Grand potential of free fermions on the hyperkagome lattice with two types of bond at T = 1/2

The infinite hyperkagome lattice has sites A to F in each cell (r₁,r₂,r₃). With a bare letter meaning cell 0, the bonds of type 1 are the translates of A–B(1,0,0), A–D, B–C, B–E, B–F(−1,0,−1), C–D, D–E(0,−1,0) and D–F; those of type 2 are the translates of A–C, A–F(0,0,−1), C–E and E–F(0,1,0). Spinless fermions hop with the one-particle matrix h, whose elements are −3 on type 1 and −1 on type 2, with site energies 1 on A, C, E, F and −1 on B, D measured from the chemical potential. With Boltzmann's constant 1, bound W = 1/6 − T ln 2 − Ω, where Ω is the grand potential per site.

Bounds are rounded outwards (lower ones down, upper ones up), and the gaps between them come from the printed numbers.

Over h's eigenvalues ε, Ω = ⟨ε⟩/2 − T⟨ln 2cosh(ε/2T)⟩. So W is the mean of g(x) = (1/2) ln cosh(√x) over the spectrum of x = h². As a sum of T ln(1 + x/ν²) over Matsubara frequencies ν, g has derivatives of alternating sign. The absolute entries of h map the site weights (3, 4, 3, 4, 3, 3) to (33, 40, 33, 40, 33, 33), at most 11 times as much, so x ≤ 121.

Summing the squares in a row of hᵏ gives the diagonal of h²ᵏ.
At A, C, E and F, h²: 2×3² + 3×1² = 21; h⁴: 21² + 4×9² + 2×7² + 4×3² + 2×1² = 901; h⁶: 2×141² + 2×33² + 6×27² + 2×15² + 11² + 12×9² + 2×3² + 2×1² = 47877.
At B and D, h²: 4×3² + 1² = 37; h⁴: 37² + 4×9² + 8×3² = 1765; h⁶: 4×141² + 73² + 16×27² + 4×9² + 4×3² = 96877.

For k = 0, 1, …, the moments mₖ = ⟨xᵏ⟩ begin 1, 79/3, 1189, 192631/3, 11516383/3, 245911553, 16578615365. The means of (121 − x)xᵏ begin 284/3, 5992/3, 238976/3, 3930656, 655747684/3, 13176682548.

A Gauss, Radau or Lobatto rule replaces the spectrum by a few weighted nodes with the same moments up to order K, fixing none, one or both ends of x's range as nodes. The others are the roots of a polynomial that is orthogonal under the weight which vanishes at those ends. The rule integrates a Hermite interpolant of g, whose remainder has one sign, so rules with a node at 0 give lower bounds and the others upper bounds.
K = 1: Lobatto gives (284/363) g(0) + (79/363) g(121), so W ≥ 1.121.
   Gauss gives g(79/3), so W ≤ 2.220.
K = 2: Radau gives 0.4168 g(0) + 0.5832 g(3567/79), so W ≥ 1.757.
   Radau gives 0.9476 g(1498/71) + 0.05240 g(121) ≈ 1.848 + 0.270, so W ≤ 2.118.
K = 3: Lobatto gives 0.3685 g(0) + 0.6174 g(39.88) + 0.01414 g(121) ≈ 0 + 1.735 + 0.073, so W ≥ 1.808.
   Gauss, from the roots of 223x² − 14805x + 124718, gives 0.6473 g(9.900) + 0.3527 g(56.49) ≈ 0.795 + 1.203, so W ≤ 1.998.
K = 4: Radau, from the roots of 62359x² − 5566987x + 99305900, gives 0.2704 g(0) + 0.5206 g(24.64) + 0.208957 g(64.6351) ≈ 0 + 1.1117 + 0.7675, so W ≥ 1.879.
   Radau, from the roots of 99891x² − 5990546x + 42337324, gives 0.5906 g(8.184) + 0.40511 g(51.787) + 0.004304 g(121) ≈ 0.6411 + 1.3172 + 0.0222, so W ≤ 1.981.

Gaps are relative to the last row's midpoint, W ≈ 1.93, and some odd K are skipped.
K | W ≥ | W ≤ | gap/W
5 | 1.890 | 1.953 | 3.3%
6 | 1.909 | 1.947 | 2.0%
7 | 1.913 | 1.937 | 1.2%
8 | 1.919 | 1.935 | 0.83%
10 | 1.9233 | 1.9299 | 0.34%
12 | 1.9245 | 1.9274 | 0.15%
14 | 1.9251 | 1.9264 | 0.067%
These rules and 14 exact moments took 0.9 s. The high-temperature series begins with about 6.583 − 49.54 + 713.4 − 12948 ≈ −12278, with growing terms. At K = 8, knowing only x ≤ 242 gives W ≤ 1.936, and having no ceiling W ≤ 1.937, which multiply the gap by 1.1 and 1.1.

Now reverse the hopping's sign on the A–C bonds.
At A and C, h²: 2×3² + 3×1² = 21; h⁴: 21² + 11² + 4×9² + 7² + 4×3² + 2×1² = 973; h⁶: 147² + 141² + 51² + 33² + 6×27² + 25² + 15² + 12×9² + 3×3² + 2×1² = 51405.
At B, h²: 4×3² + 1² = 37; h⁴: 37² + 4×9² + 8×3² = 1765; h⁶: 4×141² + 73² + 14×27² + 6×9² + 4×3² = 95581.
At D, h²: 4×3² + 1² = 37; h⁴: 37² + 4×9² + 8×3² = 1765; h⁶: 2×147² + 2×141² + 37² + 12×27² + 2×21² + 6×9² + 4×3² = 94501.
At E and F, h²: 2×3² + 3×1² = 21; h⁴: 21² + 4×9² + 2×7² + 4×3² + 2×1² = 901; h⁶: 2×141² + 2×33² + 5×27² + 21² + 15² + 11² + 12×9² + 3×3² + 2×1² = 47373.
The moments become 1, 79/3, 1213, 193819/3, 11092879/3, 221469233, …, first differing at m₂. With the same K for both models, it takes K = 7 to prove that this raises Ω, by W ≤ 1.905 against the old bound, W ≥ 1.913.